N-representability conditions along a potential curve: starting from two C–H σ bonds of the molecule C1N=NCS1 with its C4–H8 and C4–H9 bonds stretched to 1.45 Å

We compare three geometries.
A. The molecule C₂H₄N₂S (SMILES C1N=NCS1, with its heavy atoms numbered from the left), with its C4–H8 and C4–H9 bonds stretched from 1.09 to 1.45 Å.
B. The molecule C₂H₄N₂S, with its C4–H8 and C4–H9 bonds stretched from 1.09 to 1.70 Å.
C. The molecule C₂H₄N₂S, with its C4–H8 and C4–H9 bonds stretched from 1.09 to 2.00 Å.

We keep 4 electrons in 4 localized RHF/6-31G orbitals, and freeze the other 42. Filled in the mean field: 1 = σ(C4–H8), 2 = σ(C4–H9). Empty: 3 = σ*(C4–H8), 4 = σ*(C4–H9).

H = Σ h_pq E_pq + ½ Σ (pq|rs)(E_pq E_rs − δ_qr E_ps), where E_pq = a_p†a_q + b_p†b_q, and a and b annihilate up and down electrons. Our bounds are for this finite model, defined by these rounded integrals, with h_pq = h_qp, (pq|rs) = (qp|rs) = (rs|pq) and all others zero. Repulsion integrals under 15 were replaced by their mean field. All energies are in millihartree. H leaves out the nuclear repulsion and the frozen electrons' energy, which change with the geometry, so only the gaps can be compared between geometries. Each integral is given at A/B/C.
h11 = −1870/−1688/−1524, h22 = −1870/−1688/−1524, h33 = −1352/−1318/−1262, h44 = −1352/−1318/−1262, h12 = −122/−114/−116, h13 = −184/−194/−190, h14 = −55/−41/−42, h23 = −55/−41/−42, h24 = −184/−194/−190, h34 = −23/−29/−37
(11|11) = 579/526/477, (11|22) = 355/324/298, (11|33) = 557/513/469, (11|44) = 354/325/298, (22|22) = 579/526/477, (22|33) = 354/325/298, (22|44) = 557/513/469, (33|33) = 578/538/494, (33|44) = 356/328/303, (44|44) = 578/538/494
(12|12) = 17/17/19, (13|13) = 160/161/161, (14|14) = 17/17/18, (23|23) = 17/17/18, (24|24) = 160/161/161, (34|34) = 17/17/19
(11|12) = 21/22/26, (11|13) = 0/16/17, (11|23) = 28/30/35, (11|24) = 92/89/86, (22|12) = 21/22/26, (22|13) = 92/89/86, (22|14) = 28/30/35, (22|24) = 0/16/17, (33|12) = 15/16/18, (33|14) = 0/0/−17, (33|23) = 23/25/30, (33|24) = 97/95/92, (44|12) = 15/16/18, (44|13) = 97/95/92, (44|14) = 23/25/30, (44|23) = 0/0/−17
(12|13) = 0/18/28, (12|24) = 0/18/28, (13|24) = 46/47/46, (13|34) = 0/0/−22, (14|34) = 15/0/0, (23|34) = 15/0/0, (24|34) = 0/0/−22

We want one set of conditions that bounds the energy E of the lowest singlet well at all three geometries. Which are needed where? The variational 2-RDM (two-electron reduced density matrix) lower bound, or bootstrap, is a semidefinite program. Its unknowns are the one- and two-body moments (expectation values), and it minimizes ⟨H⟩ under conditions that the true state meets. The moments that it finds, the minimizer, need not be those of any state. They can be taken real, and averaged over spin rotations. We start with the sum rules ⟨N⟩ = 4, ⟨E_pq N⟩ = 4⟨E_pq⟩ and ⟨S²⟩ = 0, and with ⟨O†O⟩ ≥ 0 for every O that removes two electrons (the P condition), adds two (Q) or moves one (G). At each step we try further conditions, going on to larger ones, up to a limit, if none gains much. We shortlist them by their results, and from that list keep the cheapest that lowers the largest gap at least nine tenths as much as the best.

For orbital 1, say, α1 = a1†a1, β1 = b1†b1, α1′ = 1 − α1, n1 = E11, m1 = 2 − n1, S1 is its spin, and z1 and d1 project on zero and double occupation. Numbers are computed in floating point unless they are called proved. Proved bounds are rounded outwards. Unproved energies and gains can be off by 1 in their last digit, as we round them so that they add up. Working uses the printed numbers, an expectation value given without working uses the unrounded moments, and a 0 may be a small number rounded.

The upper bounds come from trial states. Their main configurations are given as the number of electrons in each orbital, with their weights rounded down.
At A, the lowest singlet eigenvector is at −4988.211, with 2200 95.4%, 0220 2.0%, 2002 2.0%, 1111 0.22%, 0022 0.05%.
At B, the lowest singlet eigenvector is at −4507.804, with 2200 92.0%, 0220 3.6%, 2002 3.6%, 1111 0.26%, 0022 0.17%, 1120 0.03%.
At C, the lowest singlet eigenvector is at −4082.780, with 2200 85.3%, 0220 6.5%, 2002 6.5%, 0022 0.55%, 1111 0.25%, 2110 0.15%.

Step 1. P, Q and G leave gaps of 1.043, 1.350 and 2.115.

We look at A. We show a few of the moments, rounded, in units of 10⁻⁴. We mostly pick ones that differ a lot from the trial state's, or that a test below depends on.
moment | meaning | trial state | minimizer
m1m2 | holes in σ(C4–H8) times holes in σ(C4–H9) | 49 | 146
m1n4 | holes in σ(C4–H8) times electrons in σ*(C4–H9) | 52 | 149
m2n4 | holes in σ(C4–H9) times electrons in σ*(C4–H9) | 889 | 918
n3n4 | electrons in σ*(C4–H8) times electrons in σ*(C4–H9) | 46 | 145
E21² | a pair from σ(C4–H8) to σ(C4–H9) | 49 | 175
E41² | a pair from σ(C4–H8) to σ*(C4–H9) | −168 | −598
E41E32 | electrons from σ(C4–H8) to σ*(C4–H9) and from σ(C4–H9) to σ*(C4–H8) | 507 | 724
Against the trial state, the minimizer changes the terms of H that move no electrons by +1.16. Among the others, it saves most on moving two electrons from σ(C4–H8) and σ(C4–H9) to σ*(C4–H8) and σ*(C4–H9) (−1.22), then a pair from σ(C4–H8) to σ*(C4–H9) (−0.73), then a pair from σ(C4–H9) to σ*(C4–H8) (−0.73).
With K = n3 + n4 electrons excited, ⟨K(K − 1)⟩/⟨K⟩ would be 1 for double excitations alone. It is 1.05 in the trial state and 1.27 in the minimizer, whose excitations come in larger bunches.

To find the numbered tests, we scan thousands of simple inequalities at the minimizer, and pick a few that it breaks, favouring short ones with a large estimated gain.

Erdahl's T1 condition is ⟨O†O + OO†⟩ ≥ 0 for any sum O of products of three annihilators. The three-body terms cancel.
(1) This tests the amplitude for moving a pair from σ(C4–H8) to σ(C4–H9) with the T1 operators u = a2b2a4 and v = a1b1a4, writing (u,v) for ⟨u†v + vu†⟩.
(u,u) = ⟨α2β2α4 + α2′β2′α4′⟩ = ⟨½ n4 + z2 − ½ m2n4⟩ = ½(471) + 225 − ½(918) = 1.5
(v,v) = ⟨α1β1α4 + α1′β1′α4′⟩ = ⟨½ n4 + z1 − ½ m1n4⟩ = ½(471) + 225 − ½(149) = 386
(u,v) = ⟨a2†b2†b1a1⟩ = ⟨½ E21²⟩ = ½(175) = 87.5
For O = 6u − v, (O,O) = 36(1.5) + 386 − 12(87.5) = −610, which is impossible. The trial state gives 182.

We look at B.
moment | meaning | trial state | minimizer
m1n3 | holes in σ(C4–H8) times electrons in σ*(C4–H8) | 1584 | 1629
m1n4 | holes in σ(C4–H8) times electrons in σ*(C4–H9) | 112 | 259
n3n4 | electrons in σ*(C4–H8) times electrons in σ*(C4–H9) | 101 | 251
E43² | a pair from σ*(C4–H8) to σ*(C4–H9) | 77 | 288
E41E32 | electrons from σ(C4–H8) to σ*(C4–H9) and from σ(C4–H9) to σ*(C4–H8) | 568 | 975
Against the trial state, the minimizer changes the terms of H that move no electrons by +1.33. Among the others, it saves most on moving two electrons from σ(C4–H8) and σ(C4–H9) to σ*(C4–H8) and σ*(C4–H9) (−1.73), then a pair from σ(C4–H8) to σ*(C4–H9) (−0.93), then a pair from σ(C4–H9) to σ*(C4–H8) (−0.93).
⟨K(K − 1)⟩/⟨K⟩ is 1.27, against 1.09 in the trial state.

(2) This tests the amplitude for moving a pair from σ*(C4–H8) to σ*(C4–H9) with the T1 operators u = a1a3b3 and v = a1a4b4.
(u,u) = ⟨α1α3β3 + α1′α3′β3′⟩ = ⟨½ m1 + d3 − ½ m1n3⟩ = ½(831) + 403 − ½(1629) = 4
(v,v) = ⟨α1α4β4 + α1′α4′β4′⟩ = ⟨½ m1 + d4 − ½ m1n4⟩ = ½(831) + 403 − ½(259) = 689
(u,v) = ⟨a4†b4†b3a3⟩ = ⟨½ E43²⟩ = ½(288) = 144
For O = 7u − v, (O,O) = 49(4) + 689 − 14(144) = −1131, which is impossible. The trial state gives 473.

We look at C.
moment | meaning | trial state | minimizer
m1n4 | holes in σ(C4–H8) times electrons in σ*(C4–H9) | 324 | 672
n3n4 | electrons in σ*(C4–H8) times electrons in σ*(C4–H9) | 286 | 634
E43² | a pair from σ*(C4–H8) to σ*(C4–H9) | 86 | 331
E31E42 | electrons from σ(C4–H8) to σ*(C4–H8) and from σ(C4–H9) to σ*(C4–H9) | −988 | −1364
E42E34 | electrons from σ(C4–H9) to σ*(C4–H9) and from σ*(C4–H9) to σ*(C4–H8) | 15 | 76
Against the trial state, the minimizer changes the terms of H that move no electrons by +2.10. Among the others, it saves most on moving two electrons from σ(C4–H8) and σ(C4–H9) to σ*(C4–H8) and σ*(C4–H9) (−3.45).
⟨K(K − 1)⟩/⟨K⟩ is 1.37, against 1.15 in the trial state.

T2 is like T1, but for products of a creator followed by two annihilators. T2′ extends T2 by letting each of its two squares add its own single annihilators, on any of the same orbitals, to O.
(3) This tests the amplitude for moving an electron from σ(C4–H9) to σ*(C4–H8) with the T2′ operators u = E34a2, v = a2E24 and w = β4a4.
(u,u) = ⟨n4 + ½ m2n3 − ½ m2n4 − ½ n3n4 − 2 S3·S4⟩ = 1539 + ½(672) − ½(2971) − ½(634) − 2(−2) = 76.5
(v,v) = ⟨m2 − z2 − 2 S2·S4⟩ = 1539 − 737 − 2(−32) = 866
(w,w) = ⟨α4β4 + α4′β4⟩ = ⟨½ n4⟩ = ½(1539) = 769.5
(u,v) = ⟨½ E32m2 + E42E34⟩ = ½(64) + 76 = 108
(u,w) = ⟨−½ E32n4 − ½ E42E34⟩ = −½(77) − ½(76) = −76.5
(v,w) = ⟨¼ m2n4 + S2·S4⟩ = ¼(2971) + (−32) ≈ 711
For O = 3u − 2v + 2w, (O,O) = 9(76.5) + 4(866) + 4(769.5) − 12(108) + 12(−76.5) − 8(711) = −671.5, which is impossible. The trial state gives 566.

(4) This tests the amplitude for moving two electrons from σ(C4–H9) and σ*(C4–H8) to σ(C4–H8) and σ*(C4–H9) with the T1 operators u = a1b3a4, v = a2a4b4 and w = a2a3b3.
(u,u) = ⟨α1β3α4 + α1′β3′α4′⟩ = ⟨½ m1 − ¼ m1n3 − ¼ m1n4 + ¼ n3n4 − ⅓ S1·S3 + ⅓ S1·S4 − ⅓ S3·S4⟩ = 23
(v,v) = ⟨α2α4β4 + α2′α4′β4′⟩ = ⟨½ m2 + d4 − ½ m2n4⟩ = 19
(w,w) = ⟨α2α3β3 + α2′α3′β3′⟩ = ⟨½ m2 + d3 − ½ m2n3⟩ = 1169
(u,v) = ⟨−a2†b4†b3a1⟩ = ⟨−⅓ E21E43 − ⅙ E41E23⟩ = −6
(u,w) = ⟨−a1†a4†a3a2⟩ = ⟨−⅙ E12E43 + ⅙ E42E13⟩ = 215
(v,w) = ⟨a4†b4†b3a3⟩ = ⟨½ E43²⟩ = 166
For O = 4u + 3v − w, (O,O) = 16(23) + 9(19) + 1169 + 24(−6) − 8(215) − 6(166) = −1152, which is impossible. The trial state gives 439.

Braces limit O to some orbitals. Three sets in braces give the orbitals for each of O's three factors. Doublet or quartet limits O to that spin. We can ask that a few orbitals have a positive reduced density matrix, with only the electron numbers and spins that the other orbitals can complete. Its higher moments are new unknowns, shared with any other condition on those orbitals.
A condition's cost is its number of Lagrange multipliers: one for an equation or inequality, and r(r + 1)/2 for each spin block with r rows, which makes 424 for P, Q and G. Its gain is the rise in the bound when we add it and solve again.
To search for good orbitals for a type of condition, we estimate the gains of many choices at one geometry, solve with up to three of the most promising, and list the best at that geometry. Other candidates may just take the orbitals of a numbered test. In all we solve with 24 conditions, and list 13.
condition | cost | gain at A | gain at B | gain at C | largest gap
(2) with any coefficients | 3 | 0.335 | 0.277 | 0.004 | 2.111
T1 on {1,2} | 3 | 0.000 | 0.000 | 0.000 | 2.115
quartet T2 on {1,2,4}†{2}{4} | 6 | 0.002 | 0.000 | 0.000 | 2.115
(3) with any coefficients | 6 | 0.000 | 0.000 | 0.027 | 2.088
(4) with any coefficients | 6 | 0.339 | 0.290 | 0.266 | 1.849
quartet T1 | 10 | 0.000 | 0.000 | 0.000 | 2.115
density matrix of {1,2} | 15 | 0.000 | 0.000 | 0.000 | 2.115
(1) for every choice of orbitals | 24 | 0.331 | 0.246 | 0.002 | 2.113
(4) for every choice of orbitals | 24 | 0.085 | 0.086 | 0.270 | 1.845
(3) for every choice of orbitals | 24 | 0.000 | 0.000 | 0.055 | 2.060
T1 on {1,2,3} | 37 | 0.502 | 0.413 | 0.235 | 1.880
T2 on {1,2} | 39 | 0.000 | 0.000 | 0.000 | 2.115
quartet T2 on {1,3,4}†{2,4}{3,4} | 45 | 0.542 | 0.453 | 0.532 | 1.583
We keep quartet T2 on {1,3,4}†{2,4}{3,4}, and the gaps become 0.501, 0.897 and 1.583.

Step 2. The largest gap is at C.
moment | meaning | trial state | minimizer
m1n4 | holes in σ(C4–H8) times electrons in σ*(C4–H9) | 324 | 542
n3n4 | electrons in σ*(C4–H8) times electrons in σ*(C4–H9) | 286 | 493
E32 | an electron from σ(C4–H9) to σ*(C4–H8) | −487 | −595
E12E43 | electrons from σ(C4–H9) to σ(C4–H8) and from σ*(C4–H8) to σ*(C4–H9) | −292 | −534
E31E42 | electrons from σ(C4–H8) to σ*(C4–H8) and from σ(C4–H9) to σ*(C4–H9) | −988 | −1285

(5) This tests the amplitude for moving two electrons from σ(C4–H9) and σ*(C4–H8) to σ(C4–H8) and σ*(C4–H9) with the T1 operators u = a1b2a4, v = a1b1a3 and w = a2b2a3.
(u,u) = ⟨α1β2α4 + α1′β2′α4′⟩ = ⟨½ n4 + ¼ m1m2 − ¼ m1n4 − ¼ m2n4 − ⅓ S1·S2 + ⅓ S1·S4 − ⅓ S2·S4⟩ = 21
(v,v) = ⟨α1β1α3 + α1′β1′α3′⟩ = ⟨½ n3 + z1 − ½ m1n3⟩ = 24
(w,w) = ⟨α2β2α3 + α2′β2′α3′⟩ = ⟨½ n3 + z2 − ½ m2n3⟩ = 1242
(u,v) = ⟨a4†b2†b1a3⟩ = ⟨⅓ E21E43 + ⅙ E41E23⟩ = 7
(u,w) = ⟨a1†a4†a3a2⟩ = ⟨⅙ E12E43 − ⅙ E42E13⟩ = −202
(v,w) = ⟨a2†b2†b1a1⟩ = ⟨½ E21²⟩ = 104
For O = 5u − 2v + w, (O,O) = 25(21) + 4(24) + 1242 − 20(7) + 10(−202) − 4(104) = −713, which is impossible. The trial state gives 410.

We solve with 12 conditions, and list 7.
condition | cost | gain at A | gain at B | gain at C | largest gap
quartet T1 | 10 | 0.000 | 0.000 | 0.000 | 1.583
T1 on {1,2,3} | 37 | 0.122 | 0.087 | 0.162 | 1.421
T1 on {1,2}{1,2}{3,4} | 39 | 0.209 | 0.193 | 0.405 | 1.178
quartet T2 on {2,3,4}†{1,3}{2,3} | 45 | 0.210 | 0.217 | 0.233 | 1.350
quartet T2 on {2,3,4}†{1,4}{3,4} | 45 | 0.177 | 0.145 | 0.133 | 1.450
quartet T2 on {1,2,4}†{1,3}{2,3} | 45 | 0.067 | 0.115 | 0.226 | 1.357
T2 on {2,4}†{2}{1,4} | 46 | 0.003 | 0.029 | 0.091 | 1.492
We keep T1 on {1,2}{1,2}{3,4}, and the gaps become 0.292, 0.704 and 1.178.

Step 3. The largest gap is at C.
moment | meaning | trial state | minimizer
m1n4 | holes in σ(C4–H8) times electrons in σ*(C4–H9) | 324 | 494
m2n3 | holes in σ(C4–H9) times electrons in σ*(C4–H8) | 324 | 489
m2n4 | holes in σ(C4–H9) times electrons in σ*(C4–H9) | 2938 | 2989
n3n4 | electrons in σ*(C4–H8) times electrons in σ*(C4–H9) | 286 | 448
E31E42 | electrons from σ(C4–H8) to σ*(C4–H8) and from σ(C4–H9) to σ*(C4–H9) | −988 | −1183

(6) This tests the amplitude for moving two electrons from σ(C4–H8) to σ(C4–H9) and σ*(C4–H8) with the T1 operators u = b2a3a4, v = a1b1a4 and w = a1a4b4.
(u,u) = ⟨β2α3α4 + β2′α3′α4′⟩ = ⟨½ m2 − ¼ m2n3 − ¼ m2n4 + ¼ n3n4 − ⅓ S2·S3 − ⅓ S2·S4 + ⅓ S3·S4⟩ = 25
(v,v) = ⟨α1β1α4 + α1′β1′α4′⟩ = ⟨½ n4 + z1 − ½ m1n4⟩ = 1269
(w,w) = ⟨α1α4β4 + α1′α4′β4′⟩ = ⟨½ m1 + d4 − ½ m1n4⟩ = 1267
(u,v) = ⟨−a3†b2†b1a1⟩ = ⟨−½ E21E31⟩ = 141
(u,w) = ⟨a1†b4†b2a3⟩ = ⟨⅙ E12E43 + ⅓ E42E13⟩ = 137
(v,w) = ⟨b4†b1α1′ − b4†b1α4⟩ = ⟨−½ E41n4 + ½ E41m1⟩ = 6
For O = 9u − v − w, (O,O) = 81(25) + 1269 + 1267 − 18(141) − 18(137) + 2(6) = −431, which is impossible. The trial state gives 161.

We solve with 27 conditions, and list 10. From a long list like this one we also drop some at random, but never the best of all at that geometry.
condition | cost | gain at A | gain at B | gain at C | largest gap
(6) for every choice of orbitals | 24 | 0.000 | 0.000 | 0.050 | 1.128
T2 on {1,2} | 39 | 0.000 | 0.000 | 0.000 | 1.178
quartet T2 on {1,2,4}†{1,3}{2,3} | 45 | 0.029 | 0.138 | 0.223 | 0.955
T2′ on {1}†{1}{2,3} | 58 | 0.000 | 0.000 | 0.001 | 1.177
T2′ on {1,2} | 81 | 0.000 | 0.000 | 0.000 | 1.178
T2 on {1,2,3,4}†{2}{1,4} | 172 | 0.019 | 0.098 | 0.128 | 1.050
all of T1 | 220 | 0.186 | 0.538 | 0.864 | 0.314
density matrices of {1,2,3}, {1,2,4} and {1,3,4} | 234 | 0.092 | 0.255 | 0.503 | 0.675
quartet T2 | 300 | 0.186 | 0.538 | 0.864 | 0.314
T2′ on {2,3,4}†{3}{1,2,4} | 396 | 0.083 | 0.216 | 0.175 | 1.003
We keep all of T1, and the gaps become 0.106, 0.166 and 0.314.

Step 4. The largest gap is at C.
moment | meaning | trial state | minimizer
m1n4 | holes in σ(C4–H8) times electrons in σ*(C4–H9) | 324 | 353
m2n3 | holes in σ(C4–H9) times electrons in σ*(C4–H8) | 324 | 353
n3n4 | electrons in σ*(C4–H8) times electrons in σ*(C4–H9) | 286 | 314
E41 | an electron from σ(C4–H8) to σ*(C4–H9) | −487 | −518
E31E42 | electrons from σ(C4–H8) to σ*(C4–H8) and from σ(C4–H9) to σ*(C4–H9) | −988 | −1118

We solve with 9 conditions, and list 5.
condition | cost | gain at A | gain at B | gain at C | largest gap
quartet T1 | 10 | 0.000 | 0.000 | 0.000 | 0.314
T2′ on {3,4}†{1,2,4}{1,2,4} | 372 | 0.031 | 0.013 | 0.012 | 0.302
T2′ on {1,2,4} | 606 | 0.000 | 0.000 | 0.001 | 0.313
T2′ on {1,2,3}†{3,4}{1,2,4} | 981 | 0.001 | 0.013 | 0.090 | 0.224
all of T2 | 2380 | 0.089 | 0.131 | 0.274 | 0.040
We keep all of T2, and the gaps become 0.017, 0.035 and 0.040.

The non-parallelity error, the largest gap less the smallest, has gone from 1.072 to 0.023. For comparison, P, Q and G would leave 0.106, 0.166 and 0.314 with all of T1 at a cost of 220, or 0.017, 0.035 and 0.040 with all of T2′ at a cost of 2928.

For the conditions that we kept, the Lagrange multipliers write H as a constant plus terms with nonnegative expectation values (a sum-of-squares certificate, too long to print). Rounding them and the trial states, checking in exact arithmetic and rounding the result outwards proves −4988.229 ≤ E(A) ≤ −4988.211, −4507.839 ≤ E(B) ≤ −4507.803 and −4082.821 ≤ E(C) ≤ −4082.780.
Evaluating the certificate in the trial state shows where the remaining gap at C is, rounded so as to add up: 0.036 in G and 0.004 in all of T2. The other conditions have under 0.001 each.